Carrying a lower bound's operators from one geometry to the next: 3 electrons in 4 orbitals of Be₃⁺ as a straight chain with spacing 3.15 Å

Be₃⁺, as a straight chain with spacing 3.15 Å. It lies along z. We keep 3 electrons in 4 localized ROHF/def2-SVP orbitals of the doublet, and freeze the other 8. Filled in the mean field: 1 = σ(Be2–Be3). Half filled: 2 = σ*(Be1–Be2–Be3). Empty: 3 = py(Be2), 4 = pz(Be3).

Let a_p and b_p remove an up and a down electron from orbital p, and E_pq = a_p†a_q + b_p†b_q. Then H = Σ h_pq E_pq + ½ Σ (pq|rs) (E_pq E_rs − δ_qr E_ps) is defined by these rounded integrals, with h_pq = h_qp and (pq|rs) = (qp|rs) = (rs|pq). Any others are set to zero. That can drop small repulsion integrals, apart from their mean field, which we add to h. With that and the rounding, this H is only a model of the active space. Energies are in millihartree.
h11 = −993, h22 = −820, h33 = −743, h44 = −790, h12 = 1, h14 = 55, h24 = −3
(11|11) = 310, (11|22) = 211, (11|33) = 210, (11|44) = 311, (22|22) = 240, (22|33) = 270, (22|44) = 191, (33|33) = 370, (33|44) = 164, (44|44) = 375
(12|12) = 50, (13|13) = 15, (14|14) = 53, (23|23) = 47, (24|24) = 26, (34|34) = 3
(11|12) = 30, (11|14) = −37, (11|24) = 3, (22|12) = −31, (22|14) = −5, (22|24) = −20, (33|12) = −66, (33|14) = −11, (33|24) = −42, (44|12) = 63, (44|14) = −9, (44|24) = 36
(12|14) = 3, (12|24) = 27, (13|23) = −25, (13|34) = 6, (14|24) = 24, (23|34) = −11

E₀ is the lowest energy of this finite-basis H for 3 electrons with total spin 1/2. ⟨H⟩ is linear in the moments γ_pq = ⟨E_pq⟩ and Γ(pq|rs) = ⟨E_pq E_rs⟩ − δ_qr γ_ps, the spin-free one- and two-electron reduced density matrices (RDMs). As H is real, we can take the state to be real, with γ_pq = γ_qp and Γ(pq|rs) = Γ(rs|pq) = Γ(qp|sr). Minimizing ⟨H⟩ over all values of the moments that meet a chosen set of necessary conditions is a semidefinite program, and gives a lower bound (the variational 2-RDM method, or bootstrap).

Our operators are the excitations E_pq, the triplet excitations M_pq = √6 b_p†a_q, the singlet pairs S_pq = b_q a_p + b_p a_q, the triplet pairs T_pq = √6 a_q a_p, the hole pairs S† and T†, and c_p = √2 a_p and c†. The square roots only clear fractions. Averaging a state over all directions of its spin leaves γ and Γ unchanged, so we always do so, for trial states too. Then γ and Γ determine the averages of our operators' products, through ⟨a_p†a_q⟩ = γ_pq/2, ⟨a_p†b_r†b_s a_q⟩ = [2Γ(pq|rs) + Γ(ps|rq)]/6 and ⟨a_p†a_r†a_s a_q⟩ = [Γ(pq|rs) − Γ(ps|rq)]/6, and the same with a and b exchanged.

The N-representability conditions that we impose are:
- Sum rules, two for the number of electrons and one for the total spin: Σ γ_pp = 3, Σ_r Γ(pq|rr) = 2γ_pq and Σ Γ(pq|qp) = 0.
- The square O†O has ⟨O†O⟩ ≥ 0 for every real combination O of the operators in a chosen basis, so that their moment matrix ⟨A†B⟩ is positive semidefinite. It has a block for each type of operator, and the constant 1 counts as type E. Complete blocks give the P (S, T), Q (S†, T†) and G (E, M) conditions.

For a cubic operator O, the three-body terms cancel in the anticommutator {O†, O} = O†O + OO†, which we take as its square. So ⟨{O†, O}⟩ ≥ 0 is one more condition on the same moments (Erdahl). Cubic operators in the basis get blocks of their own, with entries ⟨{A†, B}⟩. The blocks Ec and Ma hold the products E_pq c_r (spin 1/2) and M_pq a_r (spin 3/2), and if complete they give the T2 condition. Sc and Ta hold S_pq c_r (spin 1/2) and T_pq a_r (spin 3/2), and give T1. Not all are independent, as S_pq c_r + S_qr c_p + S_rp c_q = 0.

This H is small enough to diagonalize, so we do that first. To make a trial state, we take the main kets of the exact lowest state, and optimize and round their amplitudes. This trial state, which we don't normalize, gives an upper bound. In its kets, pq creates the singlet pair a_p†b_q† + a_q†b_p†, pp creates a_p†b_p†, and a lone p creates a_p†.
ψ = 200|11 2⟩ − 33|12 4⟩ − 27|44 2⟩ + 21|11 4⟩ − 13|14 2⟩ − 13|33 1⟩ + 12|22 1⟩ + 11|44 1⟩ − 7|33 2⟩ − 3|33 4⟩
Its energy is U ≈ −2141.446, and its correlation energy, counted from its first ket, is 17.4. The orbitals hold 1.92, 0.99, 0.01 and 0.09 electrons, each rounded separately. By the gap we mean U minus the lower bound, and by a gain or loss a rise or fall of the lower bound. We also use E₀ to judge our progress and decide when to stop.

We start with every linear and quadratic operator in the basis. The bound is then −2143.112.

At each step we look for single operators or small groups that would rule out the current minimizer, and shortlist them, mainly by cheap estimates that use ψ. We try each candidate by solving again, and keep the one that raises the bound most per operator. Those that we show or work through are picked afterwards: the winner, and a sample that favours large gains and violations. Choices are made before rounding, and ties or very near ties are broken arbitrarily. Gains, losses and computed bounds follow from the rounded gaps, so a very small gain or loss shows as zero. Moments, matrix entries, weights and other diagnostics are each rounded from unrounded values, so they can disagree in the last digits, or show as zero when small. Numbers are computed in floating point unless they are called proved. Proved bounds are rounded outwards, and the windows between them come from the printed numbers, as do percentages. By the minimizer we mean the optimal moments, taken near their analytic centre if they aren't unique.

The dual solution is a certificate: it writes ⟨H⟩ as the bound plus nonnegative terms, such as weighted squares. A term's slack is its value in ψ, so the slacks add up to the gap and show where the bound, or ψ, falls short. In a tight certificate, an operator's square can therefore have a large weight only if the operator nearly annihilates ψ. A certificate's split into squares isn't unique, so squares that we quote in different places can come from different splits. If a square averages to −v at the minimizer, forcing it up to zero should raise the bound by about kv²/2, where k is its stiffness. A new operator often gains more than that, since it allows other squares too. One extra solve gives the stiffness of every square: 1/k = gᵀ(∇²Φ)⁻¹g, where g is the gradient of that average with respect to the independent moments, and Φ = −μ Σ log det is the interior-point solver's barrier, summed over the blocks and scalar inequalities, at the central path's point with μ = gap/200.

Step 1. The gap is 1.666. We try 22 candidates, and show 9.
Slack in each block or other part of the certificate, leaving out any that rounds to zero: E 0.56, M 0.42, S 0.30, S† 0.39.
Terms with most slack, taking at most one from each block: the square of E12 + 0.76 E44 + 0.71 E11 − 1.16 + … with weight 50 has 0.47; the square of M14 − 0.22 M12 − 0.18 M44 − 0.14 M41 + … with weight 29 has 0.42.
add | lowest eigenvector of the enlarged matrix | eigenvalue −v | eigenvector's square in ψ | k | kv²/2 | gain
E31c3, E33c1 | 0.9 E31c3 + 0.4 E33c1 | −0.0018 | <0.00001 | 4300 | 0.007 | 0.012
E33c4, E34c3 | 0.9 E34c3 + 0.4 E33c4 | −0.0032 | 0.00001 | 3300 | 0.017 | 0.028
M12a4, M22a4, M42a4 | M42a4 − 0.1 M12a4 − 0.1 M22a4 | −0.017 | 0.021 | 500 | 0.072 | 0.070
M22a4, M41a2, M42a4 | M42a4 + 0.1 M41a2 − 0.1 M22a4 | −0.013 | 0.021 | 540 | 0.046 | 0.048
S11c3, S12c3, S22c3 | 0.8 S22c3 − 0.6 S12c3 + 0.2 S11c3 | −0.055 | 0.0024 | 370 | 0.56 | 0.621
S12c3, S22c3 | 0.8 S22c3 − 0.6 S12c3 | −0.041 | 0.0022 | 260 | 0.22 | 0.310
S12c3, S22c3, S24c3 | 0.9 S22c3 − 0.4 S12c3 + 0.1 S24c3 | −0.045 | 0.0016 | 230 | 0.23 | 0.310
S12c3, S24c3 | S12c3 + 0.3 S24c3 | −0.0043 | 0.021 | 1200 | 0.011 | 0.016
S22c3, S24c3 | S22c3 + 0.2 S24c3 | −0.037 | 0.0073 | 200 | 0.14 | 0.133
We keep S11c3, S12c3 and S22c3.

Step 2. The gap is 1.045. We try 22 candidates, and show 7.
Slack by part: E 0.30, M 0.41, S 0.23, S† 0.09, Sc 0.02.
add | eigenvector | −v | in ψ | k | kv²/2 | gain
E31c3, E33c1 | 0.9 E31c3 + 0.4 E33c1 | −0.0026 | 0.00002 | 3900 | 0.013 | 0.013
E33c4, E34c3 | 0.9 E34c3 + 0.4 E33c4 | −0.0037 | 0.00005 | 3200 | 0.022 | 0.025
M11a2, M11a4, M21a2 | 0.8 M11a2 + 0.5 M11a4 − 0.1 M21a2 | −0.0057 | 0.033 | 240 | 0.004 | 0.004
S11c2, S12c4, S44c1 | 0.7 S44c1 − 0.7 S12c4 − 0.1 S11c2 | −0.013 | 0.021 | 560 | 0.047 | 0.054
S14c3 | 0.8 S14c3 + 0.4 S12c3 − 0.3 S22c3 − 0.2 S11c3 | −0.011 | 0.0011 | 1900 | 0.11 | 0.104
S24c3 | 0.9 S12c3 − 0.4 S22c3 − 0.2 S11c3 + 0.2 S24c3 | −0.0057 | 0.0027 | 4400 | 0.071 | 0.103
S44c3 | 0.7 S22c3 + 0.6 S11c3 − 0.4 S12c3 + 0.08 S44c3 | −0.0088 | 0.0031 | 710 | 0.027 | 0.057
We keep S14c3, which takes three electrons from σ(Be2–Be3), py(Be2) and pz(Be3). Since S14c3 takes an electron from the nearly empty py(Be2), and its adjoint puts an electron into the nearly full σ(Be2–Be3), both nearly annihilate ψ, and its square averages to only 0.0089 there. The new certificate has S14c3 in the square of S22c3 − 0.88 S12c3 − 0.39 S14c3 + 0.28 S11c3, with weight 18, and its cross terms with S14c3 supply −16 of the coefficient −74 of Γ(11|14) in ⟨H⟩.

Step 3. The gap is 0.941. We try 22 candidates, and show 8.
Terms with most slack: the square of M14 − 0.19 M12 − 0.15 M41 − 0.14 M22 + … with weight 32 has 0.38; the square of S24 + 0.92 S44 − 0.65 S14 − 0.46 S22 + … with weight 19 has 0.22.
add | eigenvector | −v | in ψ | k | kv²/2 | gain
E21c1, E21c4, E22c1, E24c1, E24c4 | 0.8 E24c1 − 0.5 E21c4 − 0.3 E24c4 + 0.2 E21c1 + … | −0.016 | 0.021 | 310 | 0.040 | 0.033
E21c1, E22c1, E24c1, E24c4 | E24c1 − 0.2 E24c4 + 0.2 E21c1 − 0.1 E22c1 | −0.0086 | 0.011 | 620 | 0.023 | 0.014
M11a2, M11a4, M21a2, M41a2, M42a4 | 0.7 M11a2 + 0.6 M11a4 − 0.2 M42a4 − 0.2 M21a2 + … | −0.018 | 0.015 | 130 | 0.021 | 0.019
S11c2, S12c4, S24c1, S33c4, S44c2 | 0.8 S12c4 − 0.6 S24c1 + 0.1 S11c2 − 0.1 S44c2 + … | −0.034 | 0.0073 | 370 | 0.21 | 0.243
S11c2, S12c4, S24c1, S44c2 | 0.8 S12c4 − 0.6 S24c1 + 0.1 S11c2 − 0.1 S44c2 | −0.024 | 0.017 | 330 | 0.10 | 0.109
S11c4, S24c1, S44c2 | 0.8 S24c1 − 0.6 S11c4 + 0.08 S44c2 | −0.0020 | 0.010 | 1800 | 0.004 | 0.005
S24c3 | 0.9 S12c3 − 0.3 S22c3 − 0.3 S14c3 + 0.2 S24c3 + … | −0.0021 | 0.0032 | 3900 | 0.009 | 0.012
S44c3 | 0.6 S22c3 + 0.6 S11c3 − 0.5 S12c3 + 0.07 S44c3 + … | −0.0046 | 0.0017 | 910 | 0.010 | 0.025
We keep S11c2, S12c4, S24c1, S33c4 and S44c2.

Step 4. The gap is 0.698. We try 17 candidates, and show 8.
Slack by part: E 0.11, M 0.24, S 0.20, S† 0.06, Sc 0.09.
add | eigenvector | −v | in ψ | k | kv²/2 | gain
E31c3, E33c1 | 0.9 E31c3 + 0.4 E33c1 | −0.00080 | 0.000002 | 3100 | 0.001 | 0.001
E33c4, E34c3 | 0.9 E34c3 + 0.4 E33c4 | −0.0017 | 0.00001 | 2200 | 0.003 | 0.004
S11c4 | 0.8 S11c4 + 0.6 S12c4 − 0.3 S24c1 − 0.1 S44c2 + … | −0.0065 | 0.0033 | 1000 | 0.021 | 0.027
S24c3 | 0.9 S14c3 − 0.3 S12c3 + 0.2 S22c3 − 0.1 S24c3 + … | −0.0016 | 0.00036 | 1800 | 0.002 | 0.003
S33c1 | 0.9 S24c1 − 0.5 S12c4 + 0.1 S44c2 + 0.1 S33c1 + … | −0.0043 | 0.0048 | 3100 | 0.029 | 0.036
S33c2 | 0.8 S12c4 − 0.5 S24c1 + 0.1 S11c2 + 0.009 S33c2 + … | −0.00030 | 0.0052 | 34000 | 0.002 | 0.004
S44c1 | 0.7 S12c4 − 0.6 S24c1 − 0.4 S44c1 + 0.2 S11c2 + … | −0.0033 | 0.0062 | 3500 | 0.019 | 0.031
S44c3 | 0.8 S11c3 + 0.4 S22c3 + 0.2 S14c3 + 0.1 S44c3 + … | −0.014 | 0.0045 | 460 | 0.045 | 0.044
We keep S44c3, which takes three electrons from py(Be2) and pz(Be3). To see why S11c3 and S44c3 go together, note that (S11c3)†|44 2⟩ = (S44c3)†|11 2⟩. These kets have amplitudes −27 and 200 in ψ, so they cancel in the adjoint of S11c3 + 0.14 S44c3. Its square averages to 0.0007 in ψ, against 0.13 for S11c3 alone. The new certificate has S44c3 in the square of S11c3 + 0.76 S22c3 − 0.43 S12c3 + 0.14 S44c3 + …, with weight 3.2.

With 10 operators added, the gap is 0.654. We stop here, because the gap is small enough. Complete blocks would leave 0.029. We try removing each cubic operator in turn, but drop none.

The sum-of-squares certificate for the conditions that we chose, rounded to rational numbers and verified in exact arithmetic, proves E₀ ≥ −2142.100. These are some of its main squares:
weight | operator | slack
41 | S44 + 0.57 S24 + 0.28 S12 + 0.15 S11 + … | 0.08
13 | S22c3 − 0.84 S12c3 + 0.39 S11c3 − 0.28 S14c3 + … | 0.0004
10 | S12c4 − 0.64 S24c1 + 0.18 S11c2 − 0.18 S44c2 + … | 0.08
1.9 | S11c3 + 0.75 S14c3 + 0.3 S12c3 + 0.16 S44c3 | 0.02
Note that S44|44 2⟩ = S11|11 2⟩. These kets have amplitudes −27 and 200 in ψ, so they cancel in S44 + 0.14 S11. Its square averages to 0.012 in ψ, against 0.078 for S44 alone.
Note that S12c4|12 4⟩ = S11c2|11 2⟩ and S12c4|14 2⟩ = −0.5 S11c2|11 2⟩. In ψ, |12 4⟩, |14 2⟩ and |11 2⟩ have amplitudes −33, −13 and 200, so they cancel in S12c4 + 0.13 S11c2. Its square averages to 0.060 in ψ, against 0.14 for S12c4 alone.
Since S11c3 takes an electron from the nearly empty py(Be2), and its adjoint puts an electron into the nearly full σ(Be2–Be3), both nearly annihilate ψ, and its square averages to only 0.13 there.

With the trial state, we have proved −2142.100 ≤ E₀ ≤ −2141.445, a window of 0.655, or 3.8% of ψ's correlation energy. Our earlier diagonalization gave E₀ ≈ −2141.452, so the lower bound is off by 0.648 and the upper by 0.007.

The next geometry: 3 electrons in 4 orbitals of Be₃⁺ as a straight chain with spacing 2.75 Å. The orbitals are now 1 = σ(Be2–Be3), 2 = σ*(Be1–Be2–Be3), 3 = p(Be2), 4 = σ*(Be2–Be3). We number each geometry's orbitals to match the last as well as we can, by their names, integrals and mean-field density, and carry each operator over by those numbers. H now has these integrals:
h11 = −1050, h22 = −794, h33 = −756, h44 = −786, h12 = −6, h14 = 63, h24 = −11
(11|11) = 330, (11|22) = 216, (11|33) = 246, (11|44) = 309, (22|22) = 216, (22|33) = 227, (22|44) = 214, (33|33) = 374, (33|44) = 194, (44|44) = 357
(12|12) = 45, (13|13) = 21, (14|14) = 47, (23|23) = 30, (24|24) = 46, (34|34) = 8
(11|12) = 14, (11|14) = −47, (11|24) = 3, (22|12) = −8, (22|14) = 3, (22|24) = −7, (33|12) = −58, (33|24) = −49, (44|12) = 50, (44|14) = −27, (44|24) = 48
(12|14) = −4, (12|24) = 38, (13|23) = −24, (13|34) = 11, (14|24) = 14, (23|34) = −15

As before, we first diagonalize H and make a trial state:
ψ = 500|11 2⟩ − 75|12 4⟩ − 51|44 2⟩ + 39|11 4⟩ − 31|14 2⟩ − 26|33 1⟩ − 20|33 2⟩ + 17|22 1⟩ + 11|44 1⟩ − 5|22 4⟩ − 5|33 4⟩
Its energy is U ≈ −2192.842, and its correlation energy, counted from its first ket, is 15.8. The orbitals hold 1.94, 0.99, 0.01 and 0.06 electrons.

With the same 10 cubic operators, the bound is −2193.419 and the gap is 0.577. This is what removing some of them would lose, for the last H and for this one:
operator | loss before | loss now
S12c3 | 0.604 | 0.070
S14c3 | 0.043 | 0.008
S22c3 | 0.641 | 0.138
S33c4 | 0.147 | 0.125
S44c2 | 0.262 | 0.173
S44c3 | 0.044 | 0.089

Step 1. The gap is 0.577. We try 18 candidates, and show 7.
Slack by part: E 0.08, M 0.13, S 0.21, S† 0.02, Sc 0.14.
Terms with most slack: the square of S24 + 0.75 S44 − 0.37 S22 + 0.22 S12 + … with weight 28 has 0.13; the square of M14 − 0.23 M12 − 0.13 M22 − 0.1 M41 + … with weight 33 has 0.13; the square of S12c4 − 0.47 S24c1 + 0.15 S11c2 − 0.15 S44c2 + … with weight 18 has 0.12.
add | eigenvector | −v | in ψ | k | kv²/2 | gain
E33c4, E34c3 | 0.9 E34c3 + 0.4 E33c4 | −0.0010 | <0.00001 | 9300 | 0.005 | 0.006
S11c4 | S11c4 − 0.1 S12c4 − 0.1 S11c2 + 0.08 S24c1 + … | −0.0057 | 0.0016 | 1500 | 0.024 | 0.031
S13c2 | 0.6 S11c3 − 0.6 S22c3 + 0.5 S12c3 + 0.09 S13c2 + … | −0.00017 | 0.0019 | 5000 | <0.001 | 0.001
S22c1 | 0.9 S12c4 − 0.4 S24c1 − 0.1 S44c2 + 0.09 S22c1 + … | −0.00019 | 0.0058 | 62000 | 0.001 | 0.003
S24c3 | 0.7 S12c3 − 0.6 S22c3 − 0.4 S14c3 + 0.1 S24c3 + … | −0.00078 | 0.00093 | 12000 | 0.004 | 0.009
S33c1 | 0.8 S24c1 − 0.6 S12c4 + 0.1 S44c2 + 0.1 S33c1 + … | −0.0025 | 0.0048 | 18000 | 0.056 | 0.051
S44c1 | 0.8 S12c4 − 0.5 S24c1 − 0.3 S44c1 + 0.1 S11c2 + … | −0.0024 | 0.0060 | 9100 | 0.026 | 0.044
We keep S33c1, which takes three electrons from σ(Be2–Be3) and p(Be2). The new certificate has S33c1 in the square of S12c4 − 0.83 S24c1 − 0.19 S44c2 − 0.14 S33c1 + …, with weight 14.

Step 2. The gap is 0.526. We try 15 candidates, and show 6.
add | eigenvector | −v | in ψ | k | kv²/2 | gain
E33c4, E34c3 | 0.9 E34c3 + 0.4 E33c4 | −0.00050 | 0.000001 | 10000 | 0.001 | 0.001
S11c4 | S11c4 − 0.08 S11c2 + 0.05 S33c4 + … | −0.0064 | 0.0016 | 1600 | 0.033 | 0.038
S13c2 | 0.6 S11c3 − 0.6 S22c3 + 0.5 S12c3 + 0.1 S13c2 + … | −0.00024 | 0.0018 | 6000 | <0.001 | 0.001
S22c4 | 0.8 S12c4 − 0.6 S24c1 + 0.2 S22c4 − 0.2 S44c2 + … | −0.0011 | 0.0022 | 9000 | 0.005 | 0.014
S33c2 | 0.7 S12c4 − 0.7 S24c1 − 0.1 S44c2 + 0.02 S33c2 + … | −0.0015 | 0.0040 | 75000 | 0.084 | 0.035
S44c1 | 0.8 S12c4 − 0.4 S24c1 − 0.3 S44c1 + 0.1 S11c2 + … | −0.0013 | 0.0053 | 7600 | 0.006 | 0.013
We keep S11c4, which takes three electrons from σ(Be2–Be3) and σ*(Be2–Be3). Note that S11c4|11 4⟩ = S11c2|11 2⟩. These kets have amplitudes 39 and 500 in ψ, so they cancel in S11c4 − 0.078 S11c2. Its square averages to 0.013 in ψ, against 0.036 for S11c4 alone. The new certificate has S11c4 in the square of S11c4 − 0.07 S11c2 + 0.05 S12c4 + 0.05 S33c4 + …, with weight 8.5, and its cross terms with S11c4 supply 3.2 of the coefficient 21 of Γ(13|13) in ⟨H⟩.

Step 3. The gap is 0.488. We try 19 candidates, and show 7.
add | eigenvector | −v | in ψ | k | kv²/2 | gain
E32c3, E33c2 | 0.9 E32c3 + 0.4 E33c2 | −0.0011 | <0.00001 | 13000 | 0.008 | 0.007
E33c4, E34c3 | 0.9 E34c3 + 0.4 E33c4 | −0.0013 | 0.00001 | 12000 | 0.010 | 0.010
S22c1, S33c2 | 0.7 S12c4 − 0.6 S24c1 + 0.3 S22c1 − 0.1 S44c2 + … | −0.0029 | 0.0038 | 5100 | 0.021 | 0.051
S22c4, S33c2, S44c1 | 0.8 S12c4 − 0.5 S24c1 − 0.3 S44c1 + 0.1 S22c4 + … | −0.0034 | 0.0032 | 11000 | 0.064 | 0.095
S24c3 | 0.7 S12c3 − 0.5 S22c3 − 0.5 S14c3 + 0.1 S24c3 + … | −0.0016 | 0.00077 | 11000 | 0.014 | 0.024
S33c2 | 0.7 S12c4 − 0.7 S24c1 − 0.2 S11c4 + 0.019 S33c2 + … | −0.0014 | 0.0039 | 93000 | 0.091 | 0.036
S44c1 | 0.8 S12c4 − 0.5 S24c1 − 0.3 S44c1 + 0.1 S11c2 + … | −0.0020 | 0.0058 | 7900 | 0.016 | 0.031
We keep S33c2, which takes three electrons from σ*(Be1–Be2–Be3) and p(Be2).

Step 4. The gap is 0.452. We try 17 candidates, and show 6.
add | eigenvector | −v | in ψ | k | kv²/2 | gain
E31c3, E33c1 | 0.9 E31c3 + 0.4 E33c1 | −0.00029 | <0.000001 | 36000 | 0.002 | 0.002
E32c3, E33c2 | 0.9 E32c3 + 0.4 E33c2 | −0.00079 | 0.000002 | 13000 | 0.004 | 0.004
E33c4, E34c3 | 0.9 E34c3 + 0.4 E33c4 | −0.0010 | <0.00001 | 13000 | 0.007 | 0.007
S22c1 | 0.7 S12c4 − 0.5 S24c1 + 0.4 S22c1 − 0.1 S44c2 + … | −0.0017 | 0.0036 | 4100 | 0.006 | 0.015
S24c3 | 0.6 S12c3 − 0.5 S11c3 − 0.5 S22c3 + 0.1 S24c3 + … | −0.0017 | 0.00076 | 8300 | 0.012 | 0.020
S44c1 | 0.8 S12c4 − 0.5 S24c1 − 0.3 S44c1 + 0.1 S11c2 + … | −0.0021 | 0.0053 | 7500 | 0.017 | 0.034
We keep S44c1, which takes three electrons from σ(Be2–Be3) and σ*(Be2–Be3).

Step 5. The gap is 0.418. We try 13 candidates, and show 6.
Slack by part: E 0.077, M 0.055, S 0.112, T 0.001, Sc 0.173.
Terms with most slack: the square of S12c4 − 0.85 S24c1 − 0.25 S44c1 + 0.18 S11c2 + … with weight 19 has 0.15; the square of E14 − 0.61 E12 − 0.56 E24 + 0.77 + … with weight 29 has 0.06; the square of M14 − 0.23 M12 + 0.17 M33 − 0.13 M22 + … with weight 17 has 0.05.
add | eigenvector | −v | in ψ | k | kv²/2 | gain
E32c3, E33c2 | 0.9 E32c3 + 0.4 E33c2 | −0.00075 | 0.000002 | 12000 | 0.003 | 0.003
E33c4, E34c3 | 0.9 E34c3 + 0.4 E33c4 | −0.00076 | 0.000002 | 16000 | 0.005 | 0.005
S22c1 | 0.7 S12c4 − 0.6 S24c1 + 0.3 S22c1 − 0.2 S44c1 + … | −0.00088 | 0.0043 | 9500 | 0.004 | 0.010
S22c4 | 0.8 S12c4 − 0.5 S24c1 + 0.2 S11c4 + 0.2 S22c4 + … | −0.0011 | 0.0017 | 20000 | 0.012 | 0.025
S23c1 | 0.7 S11c3 − 0.6 S22c3 + 0.4 S12c3 − 0.2 S23c1 + … | −0.00066 | 0.0024 | 6200 | 0.001 | 0.003
S24c3 | 0.7 S12c3 − 0.5 S22c3 − 0.4 S14c3 + 0.1 S24c3 + … | −0.0013 | 0.00079 | 15000 | 0.013 | 0.015
We keep S22c4, which takes three electrons from σ*(Be1–Be2–Be3) and σ*(Be2–Be3).

With 5 operators added, the gap is 0.393. We stop here, because the gap is small enough. Complete blocks would leave 0.049. We try removing each cubic operator in turn, but drop none.

The sum-of-squares certificate for the conditions that we chose, rounded to rational numbers and verified in exact arithmetic, proves E₀ ≥ −2193.236. These are some of its main squares:
weight | operator | slack
19 | S12c4 − 0.9 S24c1 − 0.29 S44c1 − 0.19 S44c2 + … | 0.110
17 | S11c3 + 0.19 S22c3 − 0.19 S14c3 + 0.1 S44c3 + … | 0.005
8.5 | S11c4 + 0.14 S44c1 − 0.1 S24c1 + 0.08 S22c4 + … | 0.016
5.4 | S22c3 − 0.73 S12c3 − 0.48 S14c3 + … | 0.014
Note that (S11c3)†|44 2⟩ = (S44c3)†|11 2⟩. These kets have amplitudes −51 and 500 in ψ, so they cancel in the adjoint of S11c3 + 0.1 S44c3. Its square averages to 0.00087 in ψ, against 0.080 for S11c3 alone.

With the trial state, we have proved −2193.236 ≤ E₀ ≤ −2192.842, a window of 0.394, or 2.5% of ψ's correlation energy. Our earlier diagonalization gave E₀ ≈ −2192.843, so the lower bound is off by 0.393 and the upper by 0.001.

The next geometry: 3 electrons in 4 orbitals of Be₃⁺ as a straight chain with spacing 2.40 Å. H now has these integrals:
h11 = −1123, h22 = −782, h33 = −782, h44 = −768, h12 = −3, h14 = 68, h24 = −24
(11|11) = 368, (11|22) = 213, (11|33) = 276, (11|44) = 316, (22|22) = 224, (22|33) = 201, (22|44) = 226, (33|33) = 381, (33|44) = 223, (44|44) = 336
(12|12) = 32, (13|13) = 25, (14|14) = 44, (23|23) = 18, (24|24) = 58, (34|34) = 14
(11|14) = −52, (11|24) = 8, (22|12) = 3, (22|14) = 3, (22|24) = 5, (33|12) = −46, (33|14) = 10, (33|24) = −45, (44|12) = 28, (44|14) = −35, (44|24) = 50
(12|14) = −7, (12|24) = 37, (13|23) = −19, (13|34) = 16, (23|34) = −15

As before, we first diagonalize H and make a trial state:
ψ = 500|11 2⟩ − 37|44 2⟩ − 33|12 4⟩ + 22|24 1⟩ − 20|33 2⟩ − 19|33 1⟩ + 15|11 4⟩ + 8|22 1⟩ − 5|22 4⟩ − 3|33 4⟩
Its energy is U ≈ −2277.203, and its correlation energy, counted from its first ket, is 11.2. The orbitals hold 1.97, 1.00, 0.01 and 0.03 electrons, each rounded separately.

With the same 15 cubic operators, the bound is −2277.647 and the gap is 0.444. This is what removing some of them would lose, for the last H and for this one:
operator | loss before | loss now
S11c2 | 0.340 | 0.227
S11c3 | 0.085 | 0.016
S12c3 | 0.037 | 0.005
S14c3 | 0.008 | 0.024
S24c1 | 0.123 | 0.112
S33c1 | 0.048 | 0.043
S33c2 | 0.032 | 0.017
S44c2 | 0.302 | 0.191

Step 1. The gap is 0.444. We try 22 candidates, and show 8.
Slack by part: E 0.059, M 0.094, S 0.159, Sc 0.132.
Terms with most slack: the square of S24c1 − 0.86 S12c4 + 0.16 S33c1 − 0.15 S22c4 + … with weight 17 has 0.10; the square of M14 + 0.33 M33 − 0.21 M12 − 0.15 M24 + … with weight 55 has 0.09; the square of S13 + 0.97 S34 + 0.47 S23 with weight 23 has 0.09.
(a) For A = M11a2, B = M12a4 and C = M41a2,
⟨{A†, A}⟩ = 3γ11 − 3Γ(11|11) − Γ(11|22) − 2Γ(12|21) = 0.0095
⟨{A†, B}⟩ = 3Γ(11|14) + Γ(12|24) − Γ(14|22) = −0.137, ⟨{B†, B}⟩ = 3γ11 − 2Γ(11|22) − 2Γ(11|44) − Γ(12|21) − Γ(14|41) + Γ(22|44) − Γ(24|42) = 2.94
⟨{A†, C}⟩ = 3γ14 − 3Γ(11|14) − Γ(12|24) − 2Γ(14|22) = 0.138, ⟨{B†, C}⟩ = 3Γ(14|14) = −0.45, ⟨{C†, C}⟩ = 3γ44 + Γ(11|22) − 2Γ(11|44) − Γ(12|21) − Γ(14|41) − 2Γ(22|44) − Γ(24|42) = 2.94
So O = A + 0.04B − 0.04C has ⟨{O†, O}⟩ = −0.0017, against 0.0050 in ψ.
Adding M11a2, M12a4 and M41a2 would give the enlarged matrix the lowest eigenvalue −0.0017, whose eigenvector's square has stiffness 3300, which suggests a gain of 0.005. They gain 0.005, though none of them helps alone.
(b) The minimizer has Γ(33|33) = 0.0079 (0.0060 in ψ) and Γ(13|31) = −0.0020 (−0.0014 in ψ; coefficient 25 in ⟨H⟩, counting every term with this moment). For A = E31c3 and B = E33c1,
⟨{A†, A}⟩ = 2γ33 + Γ(11|33) + 2Γ(13|31) − Γ(33|33) = 0.0071
⟨{A†, B}⟩ = −γ33 − Γ(33|33) = −0.0162, ⟨{B†, B}⟩ = 2γ33 + 2Γ(33|33) = 0.0324
So O = A + 0.5B has ⟨{O†, O}⟩ = −0.0010, against 0 in ψ.
Adding E31c3 and E33c1 would give eigenvalue −0.00081 and stiffness 42000, so we expect 0.014. They gain 0.007, though neither helps alone.
(c) The minimizer has Γ(23|32) = −0.0033 (−0.0016 in ψ; coefficient 18 in ⟨H⟩), Γ(33|33) = 0.0079 (0.0060 in ψ), γ33 = 0.0083 and Γ(22|33) = 0.0033. For O = E32c3 + 0.5 E33c2,
⟨{O†, O}⟩ = [2γ33 + Γ(22|33) + 2Γ(23|32) − Γ(33|33)] + 0.25[2γ33 + 2Γ(33|33)] − [γ33 + Γ(33|33)] = 0.0054 + 0.0081 − 0.0162 = −0.0027, against 0 in ψ.
Adding E32c3 and E33c2 would give eigenvalue −0.0022 and stiffness 20000, so we expect 0.048. They gain 0.036, though neither helps alone.
Gains from other candidates: E31c3, E32c3 and E33c2 → 0.041; E32c3, E33c2 and E34c3 → 0.044; M11a2, M31a3 and M42a4 → 0.002; S13c2 → 0.000; S24c3 → 0.049.
We keep S24c3, which takes three electrons from σ*(Be1–Be2–Be3), p(Be2) and σ*(Be2–Be3).

Step 2. The gap is 0.395. We try 22 candidates, and show 10.
(a) The minimizer has Γ(23|32) = −0.0032 (−0.0016 in ψ; coefficient 18 in ⟨H⟩) and Γ(33|33) = 0.0077 (0.0060 in ψ). For A = E32c3 and B = E33c2,
⟨{A†, A}⟩ = 2γ33 + Γ(22|33) + 2Γ(23|32) − Γ(33|33) = 0.0058
⟨{A†, B}⟩ = −γ33 − Γ(33|33) = −0.0160, ⟨{B†, B}⟩ = 2γ33 + 2Γ(33|33) = 0.032
So O = A + 0.5B has ⟨{O†, O}⟩ = −0.0022, against 0 in ψ.
Adding E32c3 and E33c2 would give eigenvalue −0.0018 and stiffness 15000, so we expect 0.024. They gain 0.018, though neither helps alone.
(b) For A = M11a2, B = M12a4 and C = M41a2,
⟨{A†, A}⟩ = 3γ11 − 3Γ(11|11) − Γ(11|22) − 2Γ(12|21) = 0.0087
⟨{A†, B}⟩ = 3Γ(11|14) + Γ(12|24) − Γ(14|22) = −0.139, ⟨{B†, B}⟩ = 3γ11 − 2Γ(11|22) − 2Γ(11|44) − Γ(12|21) − Γ(14|41) + Γ(22|44) − Γ(24|42) = 2.94
⟨{A†, C}⟩ = 3γ14 − 3Γ(11|14) − Γ(12|24) − 2Γ(14|22) = 0.139, ⟨{B†, C}⟩ = 3Γ(14|14) = −0.45, ⟨{C†, C}⟩ = 3γ44 + Γ(11|22) − 2Γ(11|44) − Γ(12|21) − Γ(14|41) − 2Γ(22|44) − Γ(24|42) = 2.94
So O = A + 0.04B − 0.04C has ⟨{O†, O}⟩ = −0.0027, against 0.0050 in ψ.
Adding M11a2, M12a4 and M41a2 would give eigenvalue −0.0027 and stiffness 3500, so we expect 0.013. They gain 0.015, though none of them helps alone.
Gains from other candidates: E12c2, E32c3 and E33c2 → 0.020; E31c3 and E33c1 → 0.001; E32c3, E33c2 and E34c3 → 0.026; S13c2 → 0.001; S13c2 and S34c2 → 0.004; S23c1 → 0.001; S23c1 and S23c4 → 0.004; S23c1 and S34c2 → 0.004.
We keep E32c3 and E33c2.

Step 3. The gap is 0.377. We try 25 candidates, and show 9.
add | eigenvector | −v | in ψ | k | kv²/2 | gain
E12c2 | 0.9 E32c3 + 0.4 E33c2 − 0.2 E12c2 | −0.00011 | 0.000095 | 110000 | 0.001 | 0.002
E33c4, E34c3 | 0.7 E34c3 + 0.5 E32c3 + 0.3 E33c4 + 0.2 E33c2 | −0.0026 | 0.00003 | 15000 | 0.051 | 0.017
E34c3 | 0.9 E32c3 + 0.4 E33c2 + 0.3 E34c3 | −0.00057 | 0.00045 | 55000 | 0.009 | 0.008
M11a2, M11a4, M42a4 | 0.9 M11a2 + 0.5 M42a4 − 0.09 M11a4 | −0.0010 | 0.0047 | 5700 | 0.003 | 0.003
M11a2, M12a4, M41a2 | M11a2 + 0.04 M12a4 − 0.04 M41a2 | −0.0034 | 0.0049 | 2400 | 0.014 | 0.013
M11a2, M42a4 | 0.9 M11a2 + 0.5 M42a4 | −0.00034 | 0.0049 | 4900 | <0.001 | 0.001
S13c2, S23c4 | 0.8 S14c3 + 0.4 S11c3 + 0.3 S13c2 − 0.2 S12c3 + … | −0.00022 | 0.00070 | 64000 | 0.002 | 0.005
S13c2, S34c2 | 0.8 S14c3 + 0.4 S11c3 + 0.3 S13c2 − 0.2 S12c3 + … | −0.00022 | 0.00069 | 64000 | 0.002 | 0.005
S23c1, S23c4 | 0.8 S14c3 − 0.4 S12c3 + 0.3 S11c3 − 0.2 S23c1 + … | −0.00019 | 0.00050 | 96000 | 0.002 | 0.005
We keep E33c4 and E34c3.

Step 4. The gap is 0.360. We try 19 candidates, and show 7.
add | eigenvector | −v | in ψ | k | kv²/2 | gain
E12c2 | 0.8 E32c3 + 0.4 E33c2 − 0.3 E12c2 + 0.2 E34c3 + … | −0.00028 | 0.00023 | 76000 | 0.003 | 0.004
E31c3 | 0.8 E32c3 + 0.4 E33c2 + 0.3 E31c3 + 0.2 E34c3 + … | −0.00058 | 0.00041 | 36000 | 0.006 | 0.007
E31c3, E33c1 | 0.7 E31c3 + 0.6 E32c3 + 0.3 E33c1 + 0.3 E33c2 + … | −0.0021 | 0.00002 | 16000 | 0.035 | 0.022
M11a2, M12a4, M41a2 | M11a2 + 0.04 M12a4 − 0.04 M41a2 | −0.0017 | 0.0049 | 3200 | 0.005 | 0.004
S13c2 | 0.9 S11c3 + 0.3 S13c2 + 0.2 S12c3 − 0.1 S22c3 + … | −0.00055 | 0.0011 | 7300 | 0.001 | 0.003
S13c2, S23c4 | 0.8 S11c3 + 0.4 S13c2 + 0.2 S12c3 − 0.2 S22c3 + … | −0.0010 | 0.0015 | 6100 | 0.003 | 0.005
S22c1 | 0.8 S24c1 − 0.5 S12c4 + 0.2 S44c1 + 0.09 S22c1 + … | −0.000088 | 0.0033 | 130000 | 0.001 | 0.002
We keep E31c3 and E33c1.

With 7 operators added, the gap is 0.338. We stop here, because the gap is small enough. Complete blocks would leave 0.052. We try removing each cubic operator in turn, but drop none.

The sum-of-squares certificate for the conditions that we chose, rounded to rational numbers and verified in exact arithmetic, proves E₀ ≥ −2277.542. These are some of its main squares:
weight | operator | slack
35 | S14c3 − 0.26 S12c3 + 0.18 S22c3 − 0.08 S11c3 + … | 0.001
25 | S11c4 − 0.27 S24c1 + 0.21 S44c1 − 0.1 S33c1 + … | 0.036
21 | S24c1 − 0.73 S12c4 + 0.16 S44c1 − 0.14 S22c4 + … | 0.116
6.1 | S11c3 − 0.67 S12c3 + 0.53 S22c3 − 0.11 S24c3 + … | 0.012

With the trial state, we have proved −2277.542 ≤ E₀ ≤ −2277.203, a window of 0.339, or 3.0% of ψ's correlation energy. Our earlier diagonalization gave E₀ ≈ −2277.219, so the lower bound is off by 0.323 and the upper by 0.016.

The next geometry: 3 electrons in 4 orbitals of Be₃⁺ as a straight chain with spacing 2.15 Å. The orbitals are now 1 = σ(Be2–Be3), 2 = sp(Be1) + sp(Be3), 3 = p(Be2), 4 = σ*(Be2–Be3). H now has these integrals:
h11 = −1189, h22 = −785, h33 = −810, h44 = −740, h12 = 4, h14 = 67, h24 = −30
(11|11) = 400, (11|22) = 214, (11|33) = 297, (11|44) = 328, (22|22) = 234, (22|33) = 196, (22|44) = 232, (33|33) = 388, (33|44) = 243, (44|44) = 330
(12|12) = 24, (13|13) = 28, (14|14) = 44, (23|23) = 13, (24|24) = 61, (34|34) = 17
(11|12) = −10, (11|14) = −51, (11|24) = 11, (22|12) = 5, (22|24) = 8, (33|12) = −40, (33|14) = 15, (33|24) = −39, (44|12) = 15, (44|14) = −36, (44|24) = 47
(12|14) = −7, (12|24) = 32, (13|23) = −17, (13|34) = 19, (14|24) = −7, (23|34) = −14

As before, we first diagonalize H and make a trial state:
ψ = 500|11 2⟩ − 28|44 2⟩ − 24|12 4⟩ − 20|33 2⟩ − 17|33 1⟩ + 16|24 1⟩ − 6|44 1⟩ + 5|11 4⟩ + 4|22 1⟩ − 4|22 4⟩
Its energy is U ≈ −2367.162, and its correlation energy, counted from its first ket, is 8.2. The orbitals hold 1.98, 1.00, 0.01 and 0.02 electrons, each rounded separately.

With the same 22 cubic operators, the bound is −2367.478 and the gap is 0.316. This is what removing some of them would lose, for the last H and for this one:
operator | loss before | loss now
E31c3 | 0.022 | 0.025
E33c2 | 0.021 | 0.020
S11c3 | 0.025 | 0.003
S12c4 | 0.095 | 0.087
S22c3 | 0.009 | 0.013
S22c4 | 0.019 | 0.021
S24c3 | 0.010 | 0.023
S33c2 | 0.016 | 0.007

We add nothing here, because the gap is small enough. Complete blocks would leave 0.028. We try removing each cubic operator in turn, and drop S11c3, which adds little. The gap is then 0.319.

The sum-of-squares certificate for the conditions that we chose, rounded to rational numbers and verified in exact arithmetic, proves E₀ ≥ −2367.482. These are some of its main squares:
weight | operator | slack
94 | M14 − 0.21 M12 − 0.16 M24 + 0.11 M33 + … | 0.103
50 | S14c3 − 0.28 S12c3 + 0.26 S22c3 − 0.04 S24c3 + … | 0.011
31 | S11c4 − 0.21 S12c4 + 0.19 S44c1 − 0.15 S24c1 + … | 0.032
19 | S24c1 − 0.73 S12c4 − 0.21 S22c4 + 0.16 S33c1 + … | 0.100

With the trial state, we have proved −2367.482 ≤ E₀ ≤ −2367.161, a window of 0.321, or 3.9% of ψ's correlation energy. Our earlier diagonalization gave E₀ ≈ −2367.174, so the lower bound is off by 0.308 and the upper by 0.013.

Here is a summary, with the gap that each H has if we give it the final basis, or complete blocks:
spacing in Å | gap at first | added | dropped | kept | gap then | with the final basis | with complete blocks
3.15 | 1.666 | 10 | 0 | 10 | 0.654 | 0.336 | 0.029
2.75 | 0.577 | 5 | 0 | 15 | 0.393 | 0.373 | 0.049
2.4 | 0.444 | 7 | 0 | 22 | 0.338 | 0.363 | 0.052
2.15 | 0.316 | 0 | 1 | 21 | 0.319 | 0.319 | 0.028